Classical spins with Kitaev terms on the diamond lattice, with J₁, J₂ and K₂

The infinite diamond lattice has sites (0,0,0), (1,1,1), repeated with periods (2,2,0), (2,0,2) and (0,2,2), with metric R² = x² + y² + z². Each site has a classical unit vector S in three dimensions, and each pair of class 1 has the energy J₁ S·S′ and each pair of class 2 has the energy J₂ S·S′ + K₂ S_γS′_γ. For the separation (x, y, z) from S to S′, n is the shortest integer vector along it, and γ is the axis on which n vanishes.

class | R² | example | pairs per site
1 | 3 | (0,0,0) to (1,1,1) | 2
2 | 8 | (0,0,0) to (2,2,0) | 6

Bound the ground-state energy per site, E₀, for (J₁, J₂, K₂) = (2, 3, 2), (5, −2, −3), (−6, −1, 1) and (−2, 2, −3).

Decimal bounds are rounded outwards (lower ones down, upper ones up). Gaps come from the printed bounds.

The Luttinger–Tisza method relaxes |S| = 1 on every site to ⟨|S|²⟩ = 1 on average. The energy is then a quadratic form in Fourier modes, so E₀ ≥ min λ(k), where λ is the lowest eigenvalue of Λ = ½ Σ M e^(ik·r), summed over the separations r from one sublattice to another, with M the matrix of a bond S·MS′. Here k·r = ux + vy + wz, and the sublattices are those of (0,0,0) and (1,1,1). The nonzero upper entries are
Λ(1x,1x) = Λ(2x,2x) = 2J₂(cos 2u cos 2v + cos 2u cos 2w + cos 2v cos 2w) + 2K₂ cos 2v cos 2w
Λ(1x,2x) = Λ(1y,2y) = Λ(1z,2z) = 2J₁(cos u cos v cos w − i sin u sin v sin w)
Λ(1y,1y) = Λ(2y,2y) = 2J₂(cos 2u cos 2v + cos 2u cos 2w + cos 2v cos 2w) + 2K₂ cos 2u cos 2w
Λ(1z,1z) = Λ(2z,2z) = 2J₂(cos 2u cos 2v + cos 2u cos 2w + cos 2v cos 2w) + 2K₂ cos 2u cos 2v

Symmetric points of the zone, with some exact eigenvalues, are:
k₁ = (0°, 0°, 0°): 6J₂ + 2K₂ − 2J₁ (×3), 2J₁ + 6J₂ + 2K₂ (×3)
k₂ = (90°, 0°, 0°): −2J₂ − 2K₂ (×4), 2K₂ − 2J₂ (×2)
k₃ = (90°, 45°, 0°): −2J₂ − 2K₂ (×2), −2J₂ (×4)
k₄ = (45°, 45°, 45°): −J₁ (×3), J₁ (×3)

For (2, 3, 2), the largest singular value of M is 2 in class 1 and 5 in class 2, so term by term E₀ ≥ −2·2 − 6·5 = −34.
In floating point, λ = 18, −10, −10, −2 at the symmetric points. The least found is −81/8, at k = (86.4°, 0°, 0°). A grid of N steps along each reciprocal period misses at most B(2π/N)²/8, where B sums bounds on Λ's second derivatives in those phases. With B = 141/4, the grids N = 8, 64, 8192 (refined only where needed, in interval arithmetic) have the least λ = −10, −10.1192, −81/8, and so prove E₀ ≥ −12.8, −10.162, −10.1251, in 30 s.
Collinear spins with periods (2,0,2), (2,0,−2), (0,4,0), pointing along [0,0,−1] at (0,0,0), (3,3,1); [0,0,1] at (1,1,1), (2,2,0), have energies per site, coupling by coupling, of (0, −6, −4) and E = −10. Coplanar spins at azimuth k·r + φ on the site at r (one φ for each sublattice), with k = (93.6°, 0°, 0°), φ = (0°, 0°), all at polar angle 90° (as whenever none is given), turning right-handedly about (1,0,0) and averaged over a common phase, have energies (−0.251162, −5.905376, −3.968459) and E ≤ −10.1249. So −10.1251 ≤ E₀ ≤ −10.1249. Relative to the size of the upper bound, the gaps were 236% (terms) and 0.0020% (Luttinger–Tisza, all from the grid and rounding).

For (5, −2, −3), the largest singular value of M is 5 in class 1 and 5 in class 2, so term by term E₀ ≥ −2·5 − 6·5 = −40.
Here λ = −28, −2, 4, −5 at the symmetric points. The least found is −28, at k₁. With B = 261/8, the grids N = 8, 64, 8192 each have the least λ = −28, and so prove E₀ ≥ −30.6, −28.040, −28.0001, in 0.2 s.
Collinear spins with periods (2,2,0), (2,0,2), (0,2,2), pointing along [0,0,−1] at (0,0,0); [0,0,1] at (1,1,1), have energies (−10, −12, −6) and E = −28. So −28.0001 ≤ E₀ ≤ −28. The gaps were 43% (terms) and 0.00036% (Luttinger–Tisza, all from the grid and rounding).

For (−6, −1, 1), the largest singular value of M is 6 in class 1 and 1 in class 2, so term by term E₀ ≥ −2·6 − 6·1 = −18.
Here λ = −16, 0, 0, −6 at the symmetric points. The least found is −16, at k₁. With B = 51/4, the grids N = 8, 64, 8192 each have the least λ = −16, and so prove E₀ ≥ −16.99, −16.016, −16.0001, in 0.1 s.
Parallel spins along (0,−1,0) have energies (−12, −6, 2) and E = −16. So −16.0001 ≤ E₀ ≤ −16. The gaps were 13% (terms) and 0.00063% (Luttinger–Tisza, all from the grid and rounding).

For (−2, 2, −3), the largest singular value of M is 2 in class 1 and 2 in class 2, so term by term E₀ ≥ −2·2 − 6·2 = −16.
Here λ = 2, −10, −4, −2 at the symmetric points. The least found is −41/4, at k = (82.8°, 0°, 0°). With B = 69/4, the grids N = 8, 64, 8192 have the least λ = −10, −10.2424, −41/4, and so prove E₀ ≥ −11.4, −10.264, −10.2501, in 1 s. The eigenvector there is linearly polarized.
Collinear spins with periods (2,0,2), (2,0,−2), (0,4,0), pointing along [0,−1,0] at (0,0,0), (1,1,1); [0,1,0] at (2,2,0), (3,3,1), have energies (0, −4, −6) and E = −10. So −10.2501 ≤ E₀ ≤ −10. The gaps were 60% (terms) and 2.5% (Luttinger–Tisza).